Free energy of the three-species Widom–Rowlinson gas on the triangular lattice

The infinite triangular lattice has a site at each integer (x,y). Bonds join sites that differ by (1,0), (0,1) or (1,−1). Each site is empty (0, with n = 0) or holds a particle a, b or c (n = 1). cᵢⱼ is 1 for two particles of different species and otherwise 0. The Boltzmann weight has a factor (1 − cᵢⱼ) for each bond and 2^nᵢ for each site. Z sums these weights on a box of N sites with free boundaries. Bound p = lim (ln Z)/N, which is −βf per site.

Bounds are rounded outwards (lower ones down, upper ones up). Gaps and percentages come from the printed numbers, unless stated otherwise.

Give the states 0, a, b, c independent probabilities (1/3, 0, 2/3, 0) on every site, which breaks no exclusion. By Gibbs–Bogoliubov, p is at least any state's entropy plus its mean log weight, here 0.63651 + (2/3) ln 2, so p ≥ 1.0986.

Order the sites by y, then x, and write the weight as a product of one factor W per site, which depends on that site and on a few earlier ones, its shield. Summing over the last site turns its W into a number R(shield), and so on backwards, so each site multiplies Z by between min R and max R. Moving a positive factor from some sites in one W to their translates in another leaves p unchanged, and can make R more even. Site 0 is the origin, and its shield is the first k of 1, 2, … = (−1,0), (1,−1), (0,−1), (2,−1), (3,−1), (−2,0), (4,−1), (−3,0), (5,−1), (−4,0). Shield states are listed up to permuting the species. States that break an exclusion within the shield cannot occur, and are left out.

With nothing moved, only the sites that interact with site 0 matter.
With the exclusion already obeyed on 1–3 and 2–3, W = (1 − c₀₁)(1 − c₀₂)(1 − c₀₃) · 2^n₀, so R(000) = 1 + 3×2 = 7, R(ab0) = 1, and otherwise R = 3.
Hence 1 ≤ e^p ≤ 7, and 0.000 ≤ p ≤ 1.946.

At k = 3, move factors from 1 to 0; 2 to 0; 3 to 0 and 2,3 to 0,1.
With the exclusion already obeyed on 1–3 and 2–3, W = (1 − c₀₁)(1 − c₀₂)(1 − c₀₃) · 2^n₀ · (5/7)^(n₀ − n₁) · (4/7)^(n₀ − n₂) · (3/5)^(n₀ − n₀n₁ + n₂n₃ − n₃), so R(000) = 121/49, R(00a) = 365/147, R(0a0) = R(0aa) = 73/28, R(a00) = 89/35, R(a0a) = 89/21, R(aa0) = R(aaa) = 49/20 + 2 = 89/20, R(ab0) = 49/20.
Hence 49/20 ≤ e^p ≤ 89/20, and 0.896 ≤ p ≤ 1.493.

At k = 4, move factors from 1 to 0; 3 to 0; 1,3 to 0,2 and 1,2 to 0,4.
With the exclusion already obeyed on 1–3, 2–3 and 2–4, W = (1 − c₀₁)(1 − c₀₂)(1 − c₀₃) · 2^n₀ · (11/17)^(c₀₄ − c₁₂ + 2n₀ − n₁ − n₃) · (11/7)^(n₀n₂ − n₁n₃), so R(0000) = 3.512, R(000a) = 2.921, R(00ab) = R(a00b) = 2.383, R(0a00) = R(0a0a) = 1 + 1.316 = 2.316, R(0aa0) = R(0aaa) = R(aa00) = R(aa0a) = 1.545 + 2.034 = 3.579, R(a0a0) = R(a0aa) = 2.793, R(a0ab) = 2.343, R(aaa0) = R(aaaa) = 3.520, R(ab00) = R(ab0b) = 2.388, and otherwise R = 2.840.
Hence, rounding outwards, 2.315 ≤ e^p ≤ 3.580, and 0.839 ≤ p ≤ 1.276.

Next, arbitrary moved factors are optimized for each side separately, the lower one by a local search, which tries breaking the symmetry only up to k = 9. The upper bound is then the Markov entropy decomposition, which replaces the entropy per site by that of a site given its shield. Gaps are relative to Δ ≈ 1.10, the midpoint of the best bounds.
k | shield states | p ≥ | p ≤ | gap/Δ | time
3 | 9 | 1.098 | 1.211 | 10% | 0.2 s
4 | 21 | 1.100 | 1.142 | 3.8% | 0.2 s
5 | 51 | 1.100 | 1.137 | 3.4% | 0.3 s
6 | 127 | 1.101 | 1.120 | 1.7% | 0.4 s
7 | 323 | 1.101 | 1.115 | 1.3% | 0.8 s
8 | 835 | 1.1012 | 1.1109 | 0.88% | 3 s
9 | 2,187 | 1.1012 | 1.1079 | 0.61% | 22 s
10 | 5,787 | 1.1012 | 1.1066 | 0.49% | 17 s

Adding (2,−1) at k = 4 divides the gap by 2.7, while adding (3,−1) at k = 5 removes 12% of it. The table's lower bounds first beat the product state's at k = 4. The table's best lower bound uses factors that break the symmetry as the product state does. The symmetric ones found give only 1.048. The Bethe approximation, 1.1006, lies 0.055% of Δ below the best lower bound. At k = 7, the upper bound is 1.946 with nothing moved, 1.387 with one-site factors, 1.170 with pairs, 1.129 with triples, 1.117 with four-site factors and 1.115 with all. Leaving one site that doesn't interact with site 0 out of the k = 7 shield raises the unrounded upper bound by these shares of Δ: (2,−1) 8.2%, (3,−1) 2.3%, (−2,0) 2.0%, (4,−1) 0.47%.

The local distribution that attains the k = 10 upper bound has, uncertified, ⟨nᵢ⟩ = 0.634, against 0.667 in the product state. With the weight 2^(nᵢ) changed to w^(nᵢ), w = 8/5 gives p ≤ 0.9739 and w = 5/2 gives p ≤ 1.2559. As p is convex in ln w, with slope ⟨nᵢ⟩, chords to p ≥ 1.1012 prove 0.57 ≤ ⟨nᵢ⟩ ≤ 0.70, averaged over sites. For the entropy s = p − ⟨nᵢ⟩ ln(2) that means 0.615 ≤ s ≤ 0.712, out of ln 4 = 1.386.